A donor with 49 nuclei, in a field

An electron spin 1/2 has H = 800 Sᶻ + Σ A S·I (model values, MHz) with 1 × ⁷⁵As (I = 3/2, A = 50), 6 × ²⁹Si (I = 1/2, A = 12), 6 × ²⁹Si (I = 1/2, A = 6), 12 × ²⁹Si (I = 1/2, A = 4) and 24 × ²⁹Si (I = 1/2, A = 3). Bound the lowest energy E at M = Sᶻ + Σ Iᶻ = −16, 0 and 13.

Bounds are rounded outwards (lower ones down, upper ones up), and the pieces' minima and the coefficients in Hψ/ψ are rounded down. Gains and percentages come from the printed bounds.

A star of bonds has no sign problem, so by Perron–Frobenius each group's total spin K is maximal in the lowest state, K = (3/2, 3, 3, 6, 12). Give each a piece A S·K + βSᶻ − μm, with m = Sᶻ + Kᶻ. These sum to H − μM if Σβ = 800 + 4μ, and then E ≥ μM + the sum of their minima. Their lower Breit–Rabi levels are −A/4 − μm − ½√(A²(K+½)² + 2Aβm + β²), or AK/2 ± β/2 − μm in the stretched states m = ±(K+½). With μ = 0, β = (469, 144, 73, 60, 54) gives E ≥ −275.588 − 91.233 − 46.110 − 42.582 − 45.607 = −501.12 at every M.

Barta's bound is E ≥ min Hψ/ψ for any ψ > 0, with the off-diagonal elements made negative. View a group as 2K qubits with n up, and take ψ = Π zⁿ. To the diagonal energy, flip-flops add −Σ|A|z(2K − n)/2 with the electron up, and −Σ|A|n/(2z) with it down.

M = −16. The basis state Sᶻ = −1/2, Kᶻ = (3/2, 3, −2, −6, −12) gives E ≤ −(800 + 50×3/2 + 12×3 − 6×2 − 4×6 − 3×12)/2 = −419.5. With μ = −3.7 the minima are:
  A = 50, β = 448.2, at m = 1: −12.5 + 3.7 − ½√(100² + 44820 + 448.2²) ≥ −261.636
  A = 12, β = 140, at m = 5/2: −3 + 9.25 − ½√(42² + 8400 + 140²) ≥ −80.012
  A = 6, β = 91, at m = −5/2: −1.5 − 9.25 − ½√(21² − 2730 + 91²) ≥ −49.455
  A = 4, β = 49, at m = −13/2 (stretched): 12 − 24.5 − 24.05 ≥ −36.550
  A = 3, β = 57, at m = −25/2 (stretched): 18 − 28.5 − 46.25 ≥ −56.750
So E ≥ −261.636 − 80.012 − 49.455 − 36.550 − 56.750 + 59.2 = −425.203. With z = (6.2, 6.2, 2.1, 0.82, 0.51), Hψ/ψ is at least:
  electron up, Σn = 9: −458.54 + 180n₁ + 43.2n₂ + 9.3n₃ + 3.64n₄ + 2.265n₅, least at (0, 0, 0, 0, 9): −438.155
  electron down, Σn = 10: −305.5 − 29.033n₁ − 6.968n₂ − 4.429n₃ − 4.44n₄ − 4.442n₅, least at (3, 6, 0, 0, 1): −438.849
So E ≥ −438.849 by Barta. Diagonalizing 1280 states certifies [−422.1769, −422.1768], with ⟨Kᶻ⟩ ≈ (1.50, 2.99, −2.00, −5.99, −12.00).

M = 0. The basis state Sᶻ = −1/2, Kᶻ = (3/2, 3, 3, 5, −12) gives E ≤ −(800 + 50×3/2 + 12×3 + 6×3 + 4×5 − 3×12)/2 = −456.5. With μ = −1.83 the minima are:
  A = 50, β = 366, at m = 1: −12.5 + 1.83 − ½√(100² + 36600 + 366²) ≥ −223.130
  A = 12, β = 112, at m = 5/2: −3 + 4.575 − ½√(42² + 6720 + 112²) ≥ −70.931
  A = 6, β = 56, at m = 5/2: −1.5 + 4.575 − ½√(21² + 1680 + 56²) ≥ −33.178
  A = 4, β = 113, at m = 5/2: −1 + 4.575 − ½√(26² + 2260 + 113²) ≥ −59.085
  A = 3, β = 145.68, at m = −19/2: −0.75 − 17.385 − ½√(37.5² − 8303.76 + 145.68²) ≥ −77.979
So E ≥ −223.130 − 70.931 − 33.178 − 59.085 − 77.979 = −464.303. With z = (5.48, 5.48, 5.48, 5.48, 1.73), Hψ/ψ is at least:
  electron up, Σn = 25: −595.22 + 162n₁ + 38.88n₂ + 19.44n₃ + 12.96n₄ + 4.095n₅, least at (0, 0, 0, 1, 24): −483.98
  electron down, Σn = 26: −305.5 − 29.563n₁ − 7.095n₂ − 3.548n₃ − 2.365n₄ − 2.368n₅, least at (3, 6, 6, 0, 11): −484.095
So E ≥ −484.095 by Barta. Diagonalizing 5084 states certifies [−459.0481, −459.0480], with ⟨Kᶻ⟩ ≈ (1.50, 3.00, 2.99, 4.94, −11.93).

M = 13. The basis state Sᶻ = −1/2, Kᶻ = (3/2, 3, 3, 6, 0) gives E ≤ −(800 + 50×3/2 + 12×3 + 6×3 + 4×6)/2 = −476.5. With μ = −1.47 the minima are:
  A = 50, β = 378, at m = 1: −12.5 + 1.47 − ½√(100² + 37800 + 378²) ≥ −229.367
  A = 12, β = 115, at m = 5/2: −3 + 3.675 − ½√(42² + 6900 + 115²) ≥ −73.300
  A = 6, β = 57, at m = 5/2: −1.5 + 3.675 − ½√(21² + 1710 + 57²) ≥ −34.568
  A = 4, β = 60.12, at m = 9/2: −1 + 6.615 − ½√(26² + 2164.32 + 60.12²) ≥ −34.556
  A = 3, β = 184, at m = −1/2: −0.75 − 0.735 − ½√(37.5² − 552 + 184²) ≥ −94.639
So E ≥ −229.367 − 73.300 − 34.568 − 34.556 − 94.639 − 19.11 = −485.54. With z = (6.52, 6.52, 12.1, 18.7, 25.2), Hψ/ψ is at least:
  electron up, Σn = 38: −1992.02 + 188n₁ + 45.12n₂ + 39.3n₃ + 39.4n₄ + 39.3n₅, least at (0, 0, 6, 8, 24): −497.82
  electron down, Σn = 39: −305.5 − 28.835n₁ − 6.921n₂ − 3.248n₃ − 2.107n₄ − 1.56n₅, least at (3, 6, 6, 12, 12): −497.023
So E ≥ −497.82 by Barta. Diagonalizing 2357 states certifies [−479.3515, −479.3514], with ⟨Kᶻ⟩ ≈ (1.50, 2.99, 2.98, 5.87, 0.15).

Each bound's distance from the upper end of E's enclosure, relative to that end's gain below the basis state. The last two bounds optimize a log ψ that is quadratic in the n's:
M | gain | pieces | Barta | quadratic, lower | quadratic, upper
−16 | 2.6768 | 113% | 623% | −422.78 (23%) | −422.1757 (0.041%)
0 | 2.548 | 206% | 983% | −460.02 (38%) | −459.0425 (0.22%)
13 | 2.8514 | 217% | 648% | −480.68 (47%) | −479.3476 (0.13%)